Electrons at fillings 2/9, 3/8 and 3/5 of graphene's N = 2 Landau level, with Yukawa repulsion

Spin-polarized electrons on the infinite plane are confined to graphene's N = 2 Landau level, with ν particles per flux quantum. Lengths are in magnetic lengths ℓ, and energies in e²/ℓ. The pair potential is v(r) = exp(−0.4r)/r, with transform v̂(k) = 2π/√(k² + 0.16). The level's form factor is F = 1 − (3/4)x + (1/16)x², with x = k². We bound ε, the least interaction energy per particle less the uniform mean field, in this projected model.

Bounds are rounded outwards: lower ones and their terms down, and upper ones (the trial states' energies) up. Gaps and percentages come from the printed numbers.

The guiding centres Rⱼ have a structure factor s = ⟨|Σⱼ exp(ik·Rⱼ)|²⟩/N ≥ 0, averaged over angles and without the mean density's peak. Write x = k² and [f] = ∫s f exp(−x/2) dx. A particle has on average aₘ = 2ν − 2(−1)ᵐ + [Lₘ] ≥ 0 partners of relative angular momentum m, with Laguerre's Lₘ(x). The statistics make aₘ = 0 for even m. Pairs of holes can't be negative in number either, so aₘ ≥ 8 − 4/ν for odd m. With U = (1 − (3/4)x + (1/16)x²)² v̂/(4π), ε = ε₀ + [U]/2, where ε₀ = −½∫U exp(−x/2) dx = −0.22559, rounded down. Since s ≥ 0, any W ≤ U has [W] ≤ [U]. A certificate is a W whose moment the constraints bound from below. Interval arithmetic proves each inequality for all x > 0.

Those are the pair constraints. For three-fermion operators O, ⟨O†O + OO†⟩ ≥ 0 gives matrix conditions on the same unknowns. T2 is for a pair with odd m and a hole with angular momentum j about it, up to some m + j. Its diagonal is aₘ/4 + [ψ] ≥ 1, where ψ = 2(i!/(i + l)!) xˡ Lᵢ⁽ˡ⁾(x)² exp(−x/2), i = min(m, j) and l = |m − j|. T1 is for three particles, up to some total angular momentum, and starts with 3a₁ + a₃ ≥ 16 − 16/(3ν).

ν = 2/9.
W = 0.0922L₀ + 0.0143L₁ + 0.0547L₂ + 0.0463L₃ + 0.0239L₄ + 0.0043L₅ = 0.2357 − 0.3797x + 0.38x²/2 − 0.1849x³/6 + 0.0454x⁴/24 − 0.0043x⁵/120 ≤ U

x | 0.5 | 1 | 1.7 | 4 | 6 | 10 | 14.3
U | 0.2526 | 0.0453 | 0.0033 | 0.2451 | 0.3148 | 0.0098 | 1.228
W | 0.0896 | 0.0170 | 0.0032 | 0.2322 | 0.3141 | −0.0446 | 1.220

So [W] = 0.2118 − 0.4714ν + 0.0143a₁ + 0.0463a₃ + 0.0043a₅, and ε ≥ −0.22559 + 0.05352 = −0.17207.

ν = 3/8.
W = 0.0671L₀ + 0.0435L₂ + 0.038L₃ + 0.0192L₄ + 0.0024L₅ = 0.1702 − 0.2898x + 0.2967x²/2 − 0.1388x³/6 + 0.0312x⁴/24 − 0.0024x⁵/120 ≤ U

x | 0.5 | 1 | 1.7 | 4 | 7.4 | 10 | 17.3
U | 0.2526 | 0.0453 | 0.0033 | 0.2451 | 0.2312 | 0.0098 | 5.421
W | 0.0596 | 0.0069 | 0.0032 | 0.2164 | 0.2296 | −0.0261 | 5.233

So [W] = 0.1788 − 0.3404ν + 0.038a₃ + 0.0024a₅, and ε ≥ −0.22559 + 0.02557 = −0.20002.

ν = 3/5.
W = 0.0658L₀ + 0.0427L₂ + 0.0369L₃ + 0.0185L₄ + 0.0021L₅ = 0.166 − 0.2806x + 0.2854x²/2 − 0.1319x³/6 + 0.029x⁴/24 − 0.0021x⁵/120 ≤ U

x | 0.5 | 1 | 1.7 | 4 | 7.7 | 10 | 18.1
U | 0.2526 | 0.0453 | 0.0033 | 0.2451 | 0.2039 | 0.0098 | 7.304
W | 0.0587 | 0.0073 | 0.0032 | 0.2113 | 0.2039 | −0.0200 | 7.174

So [W] = 0.0288 + 0.0369(a₃ − 4/3) + 0.0021(a₅ − 4/3), and ε ≥ −0.22559 + 0.01440 = −0.21119.

Upper bounds come from Hartree–Fock states. Uniform occupation gives νε₀, and each density wave adds its direct energy less its exchange. Laughlin's 1/p state has aₘ = 0 for m < p, so its energy is at most the largest that the constraints then allow. One crystal that converged poorly is left out.

State | ν = 2/9 | ν = 3/8 | ν = 3/5
uniform occupation | −0.0501 | −0.0845 | −0.1353
stripes | −0.1278 (period 5.4) | −0.1580 (period 5.5) | −0.1832 (period 5.5)
triangular Wigner crystal | −0.1459 | −0.1409 | −0.1694 (of holes)
triangular crystal of 2-particle bubbles | −0.1271 | −0.1664 | −0.1869 (of holes)
Laughlin fluid | 0.0887 (1/3 with quasiholes) | – | –
triangular crystal of 3-particle bubbles | – | −0.1525 | −0.1808 (of holes)
triangular crystal of 4-particle bubbles | – | −0.1282 | −0.1674 (of holes)
domains of Laughlin's 1/3 and 2/3 | – | −0.0291 | −0.0911

Optimized lower bounds follow, first from the pair constraints up to a given m, and last with one group of them left out.

Constraints | ν = 2/9 | ν = 3/8 | ν = 3/5 | Time
s ≥ 0 alone | −0.2256 | −0.2256 | −0.2256 | –
m ≤ 1 | −0.2256 | −0.2256 | −0.2256 | 0.04 s
m ≤ 3 | −0.2048 | −0.2178 | −0.2215 | 0.03 s
m ≤ 5 | −0.1719 | −0.1997 | −0.2111 | 0.06 s
m ≤ 7 | −0.1710 | −0.1987 | −0.2102 | 0.07 s
m ≤ 11 | −0.1706 | −0.1983 | −0.2100 | 0.07 s
m ≤ 15 | −0.1702 | −0.1980 | −0.2098 | 0.1 s
m ≤ 19 | −0.1700 | −0.1978 | −0.2097 | 0.2 s
pairs and T1 to 15 | −0.1700 | −0.1974 | −0.2085 | 0.2 s
pairs and T2 to 4 | −0.1700 | −0.1978 | −0.2096 | 0.1 s
pairs and T2 to 10 | −0.1686 | −0.1922 | −0.2050 | 0.5 s
pairs and T1 to 15 and T2 to 16 | −0.1644 | −0.1897 | −0.2029 | 1.3 s
m ≤ 19 without the statistics' zeros | −0.1704 | −0.1995 | −0.2110 | –
m ≤ 19 without aₘ ≥ 0 | −0.2234 | −0.2238 | −0.2097 | –
m ≤ 19 without hole pairs | – | – | −0.2244 | –

With gaps relative to the best trial state's gain over uniform occupation:
At ν = 2/9, −0.1644 ≤ ε ≤ −0.1459 (19%); T1 and T2 close 23% of the gap that pairs leave.
At ν = 3/8, −0.1897 ≤ ε ≤ −0.1664 (28%); T1 and T2 close 26% of the gap that pairs leave.
At ν = 3/5, −0.2029 ≤ ε ≤ −0.1869 (31%); T1 and T2 close 30% of the gap that pairs leave.

The first amplitudes at the relaxations' optima are uncertified, and 0 means under 0.0005.

m | 1 | 3 | 5 | 7
pseudopotential Vₘ | 0.172 | 0.145 | 0.0645 | 0.0361
ν = 2/9: aₘ with pair constraints | 0 | 0 | 0 | 3.39
with T1 and T2 | 0.06 | 0 | 0.82 | 1.27
in the best trial state | 0.03 | 0.31 | 1.03 | 1.65
ν = 3/8: aₘ with pair constraints | 1.06 | 0 | 0.84 | 5.27
with T1 and T2 | 1.09 | 0 | 2.29 | 1.57
in the best trial state | 1.09 | 0.66 | 1.48 | 1.92
ν = 3/5: aₘ with pair constraints | 2.15 | 1.33 | 2.14 | 4.72
with T1 and T2 | 2.16 | 1.40 | 3.04 | 2.28
in the best trial state | 2.09 | 1.90 | 2.45 | 2.71